Density-matrix bounds for SeO⁺ as its bond stretches, (7e, 6o)

The bond length is set to r = 1.3, 1.58, 1.9, 2.3, 2.7, 3.2 and 4 Å. At each point H is the Coulomb Hamiltonian of 7 electrons in the 6 natural orbitals of a ²B₁ CASSCF/cc-pVDZ solution, with 17 inner orbitals (10 a₁, 1 a₂, 3 b₁, 3 b₂) kept full. This finite model is defined by its integrals in double precision, and its lower bounds say nothing about the continuum.

Orbitals at 1.58 Å (C2v labels; main atomic weights):
1 (b₁): π; O 2p 66%, Se 4p 33%
2 (a₁): σ; O 2p 65%, Se 4p 31%
3 (b₂): π; O 2p 63%, Se 4p 35%
4 (b₁): π*; Se 4p 67%, O 2p 33%
5 (b₂): π*; Se 4p 60%, O 2p 36%
6 (a₁): σ*; Se 4p 50%, O 2p 23%, non-valence 12%

E(r) is H's lowest doublet eigenvalue, in millihartree (mEh) from −2474.234 hartree. The correlation energy will mean its depth below Φ, the high-spin determinant of these orbitals with most weight in that state. How do the lower bounds hold up along this path, and what do they prove about its shape?

Energy bounds are rounded outwards (lower ones down, upper ones up). The gaps and percentages that follow come from the printed numbers.

⟨H⟩ is linear in the one- and two-electron density matrices (the moments), so its minimum under conditions that every state obeys is a lower bound, here certified in interval arithmetic. The minimizing moments are called the optimum. With annihilators a, occupations n = a†a and their total N, ⟨B†B⟩ ≥ 0 for any linear combination B of monomials aa (D), a†a† (Q) or a†a (G). For aaa (T1) or a†aa (T2), the three-electron terms cancel in ⟨B†B + BB†⟩ ≥ 0. With S_z = S = 1/2, the sum rules are ⟨X(N↑ − 4)⟩ = ⟨X(N↓ − 3)⟩ = ⟨XS₊⟩ = 0 for X = 1 or a†a.

Full CI gives the trial state Ψ (²B₁), which is numerically exact, so the gaps below are the lower bounds' own slack.
r | natural occupations | weight of Φ | correlation energy | E ≤
1.3 Å | 1.98 1.98 1.95 1.01 0.05 0.02 | 0.96 | 81.4 | 44.780
1.58 Å | 1.96 1.96 1.88 1.03 0.12 0.04 | 0.91 | 129 | −129.516
1.9 Å | 1.93 1.90 1.72 1.07 0.28 0.10 | 0.79 | 199 | −98.09
2.3 Å | 1.98 1.64 1.27 1.02 0.74 0.36 | 0.43 | 283 | −48.94
2.7 Å | 2.00 1.34 1.08 1.00 0.92 0.66 | 0.24 | 384 | −38.41
3.2 Å | 2.00 1.15 1.03 1.00 0.97 0.86 | 0.16 | 475 | −35.95
4 Å | 2.00 1.04 1.00 1.00 1.00 0.96 | 0.13 | 553 | −35.15
At 2.3 Å, 2.7 Å, 3.2 Å and 4 Å, Φ is a poor reference. It may lie well above the Hartree–Fock determinant, which would make the relative gaps there look smaller.

Lower bounds, with each gap as a share of the correlation energy:
r | DQ | DQG | DQG+T1 | DQG+T1+T2
1.3 Å | −249 (361%) | 42.24 (3.1%) | 43.140 (2.0%) | 44.614 (0.20%)
1.58 Å | −649 (403%) | −135.85 (4.9%) | −134.12 (3.6%) | −130.260 (0.58%)
1.9 Å | −923 (415%) | −114.02 (8.0%) | −108.57 (5.3%) | −101.47 (1.7%)
2.3 Å | −1147 (388%) | −68.58 (6.9%) | −62.38 (4.7%) | −55.87 (2.4%)
2.7 Å | −1295 (327%) | −51.46 (3.4%) | −48.28 (2.6%) | −45.92 (2.0%)
3.2 Å | −1415 (290%) | −47.79 (2.5%) | −47.14 (2.4%) | −46.62 (2.2%)
4 Å | −1544 (273%) | −50.80 (2.8%) | −50.63 (2.8%) | −50.55 (2.8%)
mean seconds | 0.1 | 0.2 | 0.5 | 1.9

Next is the DQG optimum, uncertified. An eigenvalue is the least value of a condition's mean square over B with coefficients of norm 1 (– if above −10⁻⁵). At 1.9 Å, 2.3 Å, 2.7 Å, 3.2 Å and 4 Å another doublet is so close that the optimum may resemble a mixture of states.
r | DQG gap | largest difference from Ψ's occupations | T1 eigenvalue | T2 eigenvalue | gap closed by T1
1.3 Å | 2.54 | 0.0053 | −0.0015 | −0.0026 | 35%
1.58 Å | 6.334 | 0.020 | −0.0046 | −0.0083 | 27%
1.9 Å | 15.93 | 0.14 | −0.025 | −0.039 | 34%
2.3 Å | 19.64 | 0.47 | −0.049 | −0.068 | 32%
2.7 Å | 13.05 | 0.42 | −0.065 | −0.11 | 24%
3.2 Å | 11.84 | 0.48 | −0.092 | −0.15 | 5.5%
4 Å | 15.65 | 0.75 | −0.069 | −0.12 | 1.1%

At 1.58 Å, Ψ has the leading weights |222100⟩ 0.907, |220120⟩ 0.035, |121210⟩ 0.023 (digits are occupations of that point's natural orbitals, in order). The DQG optimum violates T2, for example on orbitals 2 [σ], 5 [π*] and 6 [σ*]. For B = a†₅↓a₆↑a₂↑ (braces are anticommutators), {B†, B} = n₂↑(1−n₅↓)n₆↑ + (1−n₂↑)n₅↓(1−n₆↑) = n₅↓ − n₂↑n₅↓ + n₂↑n₆↑ − n₅↓n₆↑ has the mean 0.001 in Ψ, but −0.003 in that optimum. Alone, this inequality gives E ≥ −135.81, closing 0.6% of the gap.

That optimum also violates T1, for example on orbitals 2 [σ], 3 [π] and 6 [σ*]. For B = a₆↑a₃↓a₂↑, {B†, B} = n₂↑n₃↓n₆↑ + (1−n₂↑)(1−n₃↓)(1−n₆↑) = 1 − n₂↑ − n₃↓ − n₆↑ + n₂↑n₃↓ + n₂↑n₆↑ + n₃↓n₆↑ has the mean 0.002 in Ψ, but −0.002 in that optimum. Alone, this inequality gives E ≥ −135.82, closing 0.5% of the gap.

At 2.3 Å, where the DQG gap is largest in mEh, Ψ has the leading weights |222100⟩ 0.429, |220120⟩ 0.192, |221110⟩ 0.128. The DQG optimum violates T1, for example on orbitals 1 [O 2pπ] and 4 [Se 4pπ]. For B = a₄↓a₄↑a₁↓, {B†, B} = n₁↓n₄↑n₄↓ + (1−n₁↓)(1−n₄↑)(1−n₄↓) = 1 − n₁↓ − n₄↑ − n₄↓ + n₁↓n₄↑ + n₁↓n₄↓ + n₄↑n₄↓ has the mean 0.003 in Ψ, but −0.034 in that optimum. Alone, this inequality gives E ≥ −68.36, closing 1.1% of the gap.

That optimum also violates T2, for example on orbitals 2 [σ], 3 [π], 5 [π*] and 6 [σ*]. Take B₁ = a†₃↓a₆↓a₂↓ and B₂ = a†₅↑a₆↓a₂↑.
rounded mean of | Ψ | DQG
{B₁†, B₁} = n₂↓(1−n₃↓)n₆↓ + (1−n₂↓)n₃↓(1−n₆↓) = n₃↓ − n₂↓n₃↓ + n₂↓n₆↓ − n₃↓n₆↓ | 0.063 | −0.002
{B₂†, B₂} = n₂↑(1−n₅↑)n₆↓ + (1−n₂↑)n₅↑(1−n₆↓) | 0.016 | −0.005
{B₁†, B₂} = −[n₆↓ + (1−n₆↓)]a†₂↓a†₅↑a₃↓a₂↑ = −a†₂↓a†₅↑a₃↓a₂↑ | 0.000 | 0.020
The last column's −0.005 for B₂ is already impossible, and the cross term makes it worse. For B = B₁ − B₂, ⟨B†B + BB†⟩ = −0.002 − 0.005 − 2×0.020 = −0.047, against 0.079 in Ψ. Alone, this 2×2 block gives E ≥ −68.50, closing 0.4% of the gap.

At 4 Å, Ψ has the leading weights |211111⟩ 0.166, |222100⟩ 0.133, |220120⟩ 0.131. The DQG optimum violates T1, for example on orbitals 2 [σ], 4 [Se 4pπ] and 6 [σ*]. Take B₁ = a₆↓a₄↓a₄↑ and B₂ = a₄↓a₄↑a₂↓.
rounded mean of | Ψ | DQG
{B₁†, B₁} = n₄↑n₄↓n₆↓ + (1−n₄↑)(1−n₄↓)(1−n₆↓) = 1 − n₄↑ − n₄↓ − n₆↓ + n₄↑n₄↓ + n₄↑n₆↓ + n₄↓n₆↓ | 0.000 | 0.022
{B₂†, B₂} = n₂↓n₄↑n₄↓ + (1−n₂↓)(1−n₄↑)(1−n₄↓) | 0.000 | 0.020
{B₁†, B₂} = [n₄↑n₄↓ − (1−n₄↑)(1−n₄↓)]a†₆↓a₂↓ = −(1 − n₄↑ − n₄↓)a†₆↓a₂↓ | 0.000 | 0.061
In the last column the cross term's size exceeds the Cauchy–Schwarz limit √(0.022×0.020) = 0.021. For B = B₁ − B₂, ⟨B†B + BB†⟩ = 0.022 + 0.020 − 2×0.061 = −0.080, against 0.000 in Ψ. Alone, this 2×2 block gives E ≥ −50.78, closing 0.1% of the gap.

One point's lower bound and another's upper bound enclose E(4 Å) − E(1.58 Å), which the trial energies put at 94.366.
conditions | at least | at most | width over that
DQG | −50.80 − (−129.516) = 78.716 | −35.15 − (−135.85) = 100.7 | 23%
DQG+T1 | −50.63 − (−129.516) = 78.886 | −35.15 − (−134.12) = 98.97 | 21%
DQG+T1+T2 | −50.55 − (−129.516) = 78.966 | −35.15 − (−130.260) = 95.11 | 17%
DQG proves that 1.58 Å is the lowest of these points in this orbital space, whereas DQ cannot rule out 1.3 Å, 1.9 Å, 2.3 Å, 2.7 Å, 3.2 Å or 4 Å.